A moment bootstrap for the Hubbard model on the body-centred cubic lattice at n = 1/2

Spin-½ electrons move on an infinite three-dimensional lattice. The bond vectors, in the lattice basis, are (1,0,0), (0,1,0), (0,0,1), (1,1,1). Each site has eight bonds.

  H = −Σ_bonds t T_ij + Σ_sites U d_i,

with T_ij = Σ_σ (c†_iσ c_jσ + h.c.), n_i = n_i↑ + n_i↓ and d_i = n_i↑ n_i↓. Here t = 1 and U = 6. There are n = 1/2 electrons per site, and e is the ground-state energy per site. Which families of operators raise the lower bound on e most?

Bounds on e are rounded outwards (lower ones down, upper ones up), and a tiny safety margin can shift even round values. Gaps and percentages come from the rounded bounds.

For any operators O_a, the matrix ⟨O_a† O_b⟩ is positive semidefinite. The expectation values (moments) of a ground state averaged over the symmetries of H obey this. So the least energy of all symmetric moments that do, and that have the given density, is a lower bound, which a sum of squares certifies. Sites are named by position, so 100 is the site at (1,0,0). The equation of motion
  [c↑(111), H] = −[c↑(000) + c↑(011) + c↑(101) + c↑(110) + c↑(112) + c↑(121) + c↑(211) + c↑(222)] + 6 n↓(111) c↑(111)
suggests which O to try.

Positive density matrices on single bonds, kept throughout, give e ≥ −4.0001. At that optimum the amplitudes g = ⟨c†_i↑ c_j↑⟩ around a site have Σg² = 8 × 0.250² ≈ 0.500, above Pauli's limit ⟨n↑⟩(1 − ⟨n↑⟩) = 0.250 × 0.750 ≈ 0.188. Operators are taken from windows: those of radius 0 and 1, counted in bonds, around the sites 000 001 010 011 100 101 110 111 hold 8 and 40 sites. Taking as O every c_i and c†_i in the largest window gives −1.9829. That optimum has Σg² = 8 × 0.124² ≈ 0.123. The site is empty, spin up, spin down or doubly occupied with probabilities 0.500, 0.250, 0.250 and 0, for which Cauchy–Schwarz allows 0.250(√0.500 + √0)² ≈ 0.125. Adding b_iσ = (2n_i,−σ − 1)c_iσ gives −1.7787.

Upper bounds come from trial states. Uncorrelated sites, filled at random so as to minimize just the on-site terms, have energy 0. A Hartree–Fock state with no appreciable local spins and about equal densities on all sites gives e ≤ −1.4133. Separate rods holding 7/12 of the bonds, in matrix-product states of bond dimension 50, give e ≤ −1.1089. A gap is the distance from a lower bound to −1.4133, relative to the energy 1.4133 gained over the uncorrelated sites.

Each round now tries every remaining family and keeps the best. One-site operators fill the window of radius 1, and the others that of radius 0, which has 13 bonds. Here a pair i, j is a bond; l is two bonds from i; ñ_i = n_i − 1; S is the spin. Adjoints and all spin components are included. The 4-site ρ is the density matrix of the sites 000 001 011 111. A ground state also has ⟨[H, O]⟩ = 0, which is tried for number-conserving O of low degree whose equation needs no new moments. Each entry is the rise of the rounded lower bound, in percent of the distance 0.3654 from −1.7787 to the upper bound, and 0 stands for anything under 0.05.
family | new moments at first | round 1 | round 2 | round 3 | round 4 | round 5
{n_i, n_i², S_i, c†_i c_j} | 123 | 0 | 0 | 0 | 0 | 0
{c_i c_i, c_i c_j} | 43 | 0 | 0 | 0 | 0 | 0
ñ_i c_j | 77 | 0.2 | 0.1 | 0.2 | 0.2 | kept
S_i c_j | 91 | 1.1 | 0.5 | kept | kept | kept
c†_i c_j c_j | 77 | 0.1 | 0.1 | 0.1 | 0.1 | 0.1
S_i S_j | 20 | 0 | 0 | 0 | 0 | 0
ñ_i ñ_j | 10 | 0 | 0 | 0 | 0 | 0
S_i b_j | 91 | 2.3 | kept | kept | kept | kept
ñ_i b_j | 77 | 0.2 | 0.2 | 0.2 | 0.1 | 0.1
c_i c_l | 21 | 0 | 0 | 0 | 0 | 0
S_i c_l | 113 | 0.1 | 0.4 | 0.7 | kept | kept
S_i S_l | 24 | 0 | 0 | 0 | 0 | 0
4-site ρ | 162 | 0 | 0.1 | 0.1 | 0 | 0.1
⟨[H, O]⟩ = 0 | 0 | no equations | no equations | no equations | no equations | no equations

In the ladder each row adds to those above it. The last columns are some uncertified means at one optimum. Sums and limits use their unrounded values.
added | moments | largest matrix | seconds for this solve alone | lower bound | gap | d_i | T_ij | S_i·S_j | Σg² | its Cauchy–Schwarz limit
bonds only | 10 | 4 | <0.1 | −4.0001 | 183% | 0.000 | 1.000 | 0.000 | 0.500 | 0.125
c_i | 24 | 40 | <0.1 | −1.9829 | 40% | 0.000 | 0.496 | −0.047 | 0.123 | 0.125
b_i | 52 | 80 | 0.1 | −1.7787 | 26% | 0.017 | 0.470 | −0.115 | 0.111 | 0.168
S_i b_j | 143 | 106 | 0.4 | −1.7703 | 25% | 0.019 | 0.471 | −0.025 | 0.111 | 0.170
S_i c_j | 272 | 132 | 1 | −1.7684 | 25% | 0.019 | 0.471 | −0.027 | 0.111 | 0.170
S_i c_l | 435 | 156 | 2 | −1.7660 | 25% | 0.020 | 0.471 | −0.027 | 0.111 | 0.171
ñ_i c_j | 582 | 182 | 4 | −1.7653 | 25% | 0.020 | 0.471 | −0.026 | 0.111 | 0.171
ñ_i b_j | 733 | 208 | 6 | −1.7649 | 25% | 0.020 | 0.471 | −0.026 | 0.111 | 0.171
all the others at once | 1300 | 234 | 13 | −1.7622 | 25% | 0.021 | 0.473 | −0.025 | 0.112 | 0.172

From the bound −1.7649 after round 5, leaving out c_i costs 0.9673; b_i costs 0.0969; S_i c_j costs 0.0028; S_i b_j costs 0.0024; S_i c_l costs 0.0020; ñ_i c_j costs 0.0006; ñ_i b_j costs 0.0004.

The gap 0.3489 of the best bound splits among the terms of H by the difference of their uncertified means:
term | coefficient per site | mean in the bound | in the best trial state | part of the gap
d_i | 6 | 0.0214 | 0.0622 | 0.245
T_ij | −4 | 0.4726 | 0.4467 | 0.104

Result: −1.7622 ≤ e ≤ −1.4133, a gap of 25%.